Second-order bounds on the C–P midpoint density in triplet H₃CP

H₃CP has C–P in that order along the threefold axis z, and one H in the yz plane. It has C–H = 1.10 Å, C–P = 1.85 Å and ∠HCP = 111°. Ĥ is the Coulomb Hamiltonian of 8 electrons (16 more are frozen) in 8 orbitals: 2e⁴ 7a₁² 3e² of Hartree–Fock (ROHF) in cc-pVDZ, and the lowest 3 of the 4 virtual combinations closest to the STO-3G space. Its rounded integrals define a finite-basis problem, not the continuum one. Energies are in Eh, with totals counted from E(ROHF) = −380.320 Eh. The spin-averaged Fock levels are 2e −0.569 (52% on C), 7a₁ −0.424 (60% on P), 3e −0.133 (98% on P), 8a₁ 0.439 (57% on P) and 4e 0.624 (52% on H). Percentages are uncertified weights of orbitals on sets of like atoms and, below, of vectors in excitations i → a of the ROHF determinant (only the largest are listed).

ψ is the lowest of 1192 ³A″ states (in Cs), and A is the C–P midpoint density, the density of all electrons halfway between those nuclei (in a₀⁻³). Operators are projected on these states. Enclose ⟨A⟩ in ψ with a width quadratic in the error of the trial states φ: configuration interaction truncated by excitation rank. A sharp floor under the second level may be used. Bounds are rounded outwards. Widths are taken from the printed bounds; other table entries, intermediate steps and diagnostics use unrounded values.

As exceptions, shares of the width and ratios quoted in the text come from the printed numbers. The bound s on the sine of φ's angle to ψ is rounded up.

The one-electron matrix of A has the rounded eigenvalues 0 (×7), 0.04181, and the frozen electrons add 0.08794. Filling the unrounded ones from either end with 5 up spins and 3 down spins gives A₋ = 0.0879 ≤ A ≤ A₊ = 0.1716. The second ³A″ level (97% 7a₁ → 3e), rounded down, is β = 0.130. A verified Cholesky factorization of Ĥ − β plus a rank-one term proves that only ψ lies below it (this step needs the whole matrix, and is not timed below). Let E and a be the means in φ, r = (Ĥ − E)φ, σ = ‖r‖ and f = (A − a)φ. By Temple and Eckart, the sine of φ's angle to ψ is at most s = σ/√(σ² + (β − E)²).

For x ⊥ φ, subtracting [Ĥ, |x⟩⟨φ| − |φ⟩⟨x|] from A leaves ⟨A⟩ unchanged since ψ is an eigenstate (the hypervirial theorem). In φ, the mean becomes a′ = a − 2⟨r, x⟩ and the spread ρ = ‖f − Kx‖, where K is Ĥ − E projected off φ. Splitting ψ along and across φ then puts ⟨A⟩ between a′ ∓ 2sρ + s²(A∓ − a′ ∓ 2σ‖x‖), and solving Kx ≈ f removes the term linear in s.

CISDTQ has E = −0.0365 and σ = 0.005051, so s = 0.005051/√(0.005051² + 0.1665²) ≈ 0.0304. It has a = 0.1643540, ‖f‖ = 0.01586 and ⟨r, f⟩ = −4.20×10⁻⁷. On f, K has mean 0.67058 and root mean square 0.69880, so the best multiple is x = (0.67058/0.69880²) f = 1.37 f, with ρ = 0.01586×√(1 − (0.67058/0.69880)²) ≈ 0.00446. With x minimizing ρ among m vectors f, Kf, …:
m | ms | ρ | ‖x‖ | a′ | 2sρ | lower | upper
0 | – | 0.0159 | 0 | 0.1643540 | 0.000962 | 0.1633 | 0.1654
1 | 4 | 0.00446 | 0.0218 | 0.1643552 | 0.000271 | 0.16401 | 0.16464
2 | 8 | 0.00170 | 0.0245 | 0.1643523 | 0.000103 | 0.16417 | 0.16447
4 | 13 | 0.000504 | 0.0251 | 0.1643547 | 3.06×10⁻⁵ | 0.16425 | 0.16440
8 | 19 | 5.58×10⁻⁵ | 0.0253 | 0.1643545 | 3.38×10⁻⁶ | 0.164280 | 0.164365
16 | 28 | 3.58×10⁻⁷ | 0.0253 | 0.1643545 | 2.17×10⁻⁸ | 0.164283 | 0.164362

At m = 8 the bounds are 0.1643545 − 3.38×10⁻⁶ − 0.000919×(0.07645 + 0.00026) and 0.1643545 + 3.38×10⁻⁶ + 0.000919×(0.00725 + 0.00026). The two terms in ρ are then 8.0% of the width, against 92% at m = 0. The last x is 90% 7a₁ → 8a₁ and 4.6% 7a₁² → 8a₁², and its largest contributions to a′ − a are 4.4×10⁻⁷ (2e³ 7a₁² → 8a₁² 4e³), 4.1×10⁻⁷ (2e⁴ 7a₁ → 8a₁ 4e⁴) and −2.5×10⁻⁷ (2e⁴ 7a₁² → 8a₁² 4e⁴).

Diagonalization gives 0.164354, from which these errors are counted. Each row uses the first m within 15% of its best width (before clipping to A's range), and the last column divides its width by 0.000930, the distance from ROHF's 0.165284 to the uncertified true 0.164354 (A₋ or A₊ marks a bound no better than that):
φ | dimension | σ | s | error of a | of the last a′ | width at m = 0 | m used | lower | upper | relative width
ROHF | 1 | 0.242 | 0.882 | 0.00093 | 0.00054 | 0.084 | 2 | 0.092 | A₊ | 86
CIS | 22 | 0.242 | 0.881 | 0.00092 | 0.00054 | 0.084 | 2 | 0.092 | A₊ | 86
CISD | 178 | 0.0459 | 0.267 | 1.8×10⁻⁵ | 1.4×10⁻⁵ | 0.022 | 4 | 0.1584 | 0.1654 | 7.5
CISDT | 594 | 0.0415 | 0.243 | 4.5×10⁻⁵ | 8.7×10⁻⁶ | 0.020 | 4 | 0.1594 | 0.1653 | 6.3
CISDTQ | 1010 | 0.00505 | 0.0304 | −4.0×10⁻⁷ | 1.0×10⁻⁷ | 0.0021 | 8 | 0.164280 | 0.164365 | 0.091
CISDTQ5 | 1173 | 0.00281 | 0.0169 | 2.7×10⁻⁷ | 2.8×10⁻⁸ | 0.0012 | 8 | 0.164330 | 0.164359 | 0.031

From CIS to CISDTQ5, s falls 52-fold, the plain width 70-fold and the corrected one 2700-fold. The ROHF value, 0.1652838, is first excluded by CISDTQ, and CISDTQ5 proves that correlation in this space lowers ⟨A⟩ by 0.000924 to 0.000954 a₀⁻³. Of the uncertified shift, −0.000930, changes of occupation (chiefly 2e −0.030, 7a₁ −0.017, 8a₁ +0.017 and 4e +0.029) supply −0.000611. The other −0.000319 is off-diagonal, A_pq times the density matrix, with its largest term from 7a₁–8a₁ (2×0.0110×(−0.0145) ≈ −0.00032).

Changing C–P from 1.85 Å, with new orbitals, CISDTQ5 gives:
C–P | ROHF | range | s | m | ρ | a′ | lower | upper
1.60 Å | 0.23861 | [0.1569, 0.2432] | 0.011 | 16 | 2.3×10⁻⁷ | 0.238039 | 0.238029 | 0.238041
2.20 Å | 0.09598 | [0.0352, 0.1009] | 0.032 | 16 | 6.9×10⁻⁷ | 0.094436 | 0.094376 | 0.094443
2.50 Å | 0.06006 | [0.016, 0.0631] | 0.051 | 16 | 2.2×10⁻⁶ | 0.05787 | 0.05775 | 0.05789
3.00 Å | 0.02969 | [0.0048, 0.0306] | 0.094 | 16 | 1.2×10⁻⁶ | 0.02651 | 0.02631 | 0.02655

So ⟨A⟩ falls at each step from 1.60 Å to 3.00 Å.